Magnetization steps of spins 1 on a 14-site fragment of the body-centred cubic lattice

All 14 sites have spin s = 1. H = Σ J Sᵢ·Sⱼ over 24 bonds:
J = 1 on 1–3, 1–4, 2–4, 2–5, 3–6, 3–8, 4–6, 4–7, 4–8, 4–9, 5–7, 5–9, 6–10, 6–11, 7–11, 7–12, 8–10, 8–11, 9–11, 9–12, 10–13, 11–13, 11–14, 12–14
Bound the lowest energy E(S) of each total spin. With M the total Sᶻ, which M are provably the ground state's in H − hM?

Bounds on E(S) are rounded outwards (lower ones down, upper ones up), and the largest ε is rounded up. Gaps, steps and percentages come from the printed numbers.

The polarized state has E(14) = 24×1 = 24. A magnon Σ uᵢS⁻ᵢ lowers this by ε if εuᵢ = Σⱼ J sⱼ(uᵢ − uⱼ). Here Σⱼ J sⱼ is 2 on {1,2,13,14}, 3 on {3,5,10,12}, 6 on {4,11} and 4 on {6,7,8,9}, which leads to ε(ε − 4)³(ε² − 5ε + 5)(ε² − 11ε + 21)(ε³ − 9ε² + 21ε − 12)(ε³ − 11ε² + 33ε − 24) = 0. The largest ε is the top root of ε² − 11ε + 21, just under 8.5414. With each spin split into 2s spins 1/2, magnons are bosons whose hard cores and SᶻSᶻ repulsion (J > 0) only raise the energy, so E(14 − k) ≥ 24 − 8.5414k, and ε is the saturation field.

For S = 4, split H − (16/9)M into solvable pieces, whose minima add up to a lower bound. S(A) sums the spins on the sites A, and a ⊗ b → c gives the sizes of two spins and of their sum. M′ is a piece's own M:
  (2/3) S₁·S₃ − (2/3)M′ is least at 1 ⊗ 1 → 0: (2/3)×(−2) − (2/3)×0 = −4/3; likewise S₂·S₅, S₁₀·S₁₃ and S₁₂·S₁₄
  (2/9) S₄·S(1,2) − (4/9)M′ is least at 1 ⊗ 2 → 1: (2/9)×(−3) − (4/9)×1 = −10/9; likewise S₁₁·S(13,14)
  (4/9) S₄·S(1,2,6,7,8,9) is least at 1 ⊗ 6 → 5: (4/9)×(−7) = −28/9; likewise S₁₁·S(6,7,8,9,13,14)
  (1/3) S(3,4)·S(1,6,8) − (2/3)M′ is least at 2 ⊗ 3 → 1: (1/3)×(−8) − (2/3)×1 = −10/3; likewise S(4,5)·S(2,7,9), S(10,11)·S(6,8,13) and S(11,12)·S(7,9,14)
  (4/9) S(3,10)·S(6,8) − (4/9)M′ is least at 2 ⊗ 2 → 0: (4/9)×(−6) − (4/9)×0 = −8/3; likewise S(5,12)·S(7,9)
  (2/9) S(6,8)·S(3,4,10,11) is least at 2 ⊗ 4 → 2: (2/9)×(−10) = −20/9; likewise S(7,9)·S(4,5,11,12)
Bonds in several pieces get their full J: 2/3 + 1/3 = 1 on 1–3; 4/9 + 1/3 + 2/9 = 1 on 1–4, 3–6, 4–6 (and bonds equivalent by symmetry). The pieces' fields total 2×2/3 + 4/9 = 16/9 on every site. The sum is −4×4/3 − 2×10/9 − 2×28/9 − 4×10/3 − 2×8/3 − 2×20/9 = −332/9, so at M = S, E(S) ≥ −332/9 + (16/9)S.

A moment bound minimizes ⟨H⟩ requiring only ⟨O†O⟩ ≥ 0 for spin polynomials O of a given degree, and that S² acts as S(S+1) in the moments used. From degree 2 it also uses two facts about a sector's lowest state: ⟨[H, Sᵢ·Sⱼ×Sₖ]⟩ = 0, and ⟨[O, [H, O]]⟩ ≥ 0 for O = Σ c Sᵢ·Sⱼ. At S = 4 the sizes are 22 (<0.1 s) and 688 (1 s) moments. Certified bounds on E(S), with the pieces retuned for each S:
S | multiplets | magnons ≥ | pieces ≥ | degree 1 ≥ | degree 2 ≥ | trial ≤
13 | 13 | 15.458 | 15.100 | −9.766 | 15.367 | 15.459
12 | 91 | 6.917 | 7.000 | −15.930 | 7.682 | 7.850
11 | 441 | −1.625 | −0.500 | −21.455 | 0.925 | 1.171
10 | 1638 | −10.166 | −7.334 | −26.393 | −4.917 | −4.589
9 | 4914 | −18.707 | −12.334 | −30.787 | −9.880 | −9.496
8 | 12,285 | −27.249 | −17.334 | −34.671 | −14.168 | −13.762
7 | 26,091 | −35.790 | −21.600 | −38.070 | −17.877 | −17.464
6 | 47,619 | −44.332 | −25.000 | −41.007 | −21.056 | −20.657
5 | 75,075 | −52.873 | −28.000 | −43.496 | −23.739 | −23.375
4 | 102,102 | −61.414 | −29.778 | −45.553 | −25.949 | −25.643
3 | 118,482 | −69.956 | −30.000 | −47.187 | −27.697 | −27.472
2 | 113,841 | −78.497 | −30.000 | −47.184 | −28.941 | −28.867
1 | 83,097 | −87.039 | −30.000 | −44.890 | −27.587 | −27.339
0 | 30,537 | −95.580 | −30.000 | −41.590 | −26.152 | −25.802

Relative to the spectrum's width, about 24 + 28.867 = 52.867, the worst gaps to the trial energies are 132% for magnons (at S = 0), 8.7% for pieces (at S = 5), 48% for degree 1 (at S = 13) and 0.78% for degree 2 (at S = 7).

M = S is lowest wherever its trial energy − hS is below the lower bound − hS′ of every other spin S′. That proves these steps below saturation:
  M = 2 between h = 0 and −27.697 + 28.867 = 1.17
  M = 3 between h = −27.472 + 28.941 = 1.469 and −25.949 + 27.472 = 1.523
  M = 10 between h = −4.589 + 9.88 = 5.291 and 0.925 + 4.589 = 5.514
  M = 11 between h = 1.171 + 4.917 = 6.088 and 7.682 − 1.171 = 6.511
  M = 12 between h = 7.85 − 0.925 = 6.925 and 15.458 − 7.85 = 7.608
  M = 13 between h = 15.459 − 7.682 = 7.777 and 24 − 15.459 = 8.541
The widest of these, at 1/7 of the full M, spans 14% of the saturation field. With the upper and lower bounds swapped, the same test shows that S = 0 and 1 are never lowest at any h ≥ 0. The table leaves M = 4, 5, 6, 7, 8 and 9 undecided. The graph is bipartite, so Lieb–Mattis gives S = 2 at h = 0 without any numerics.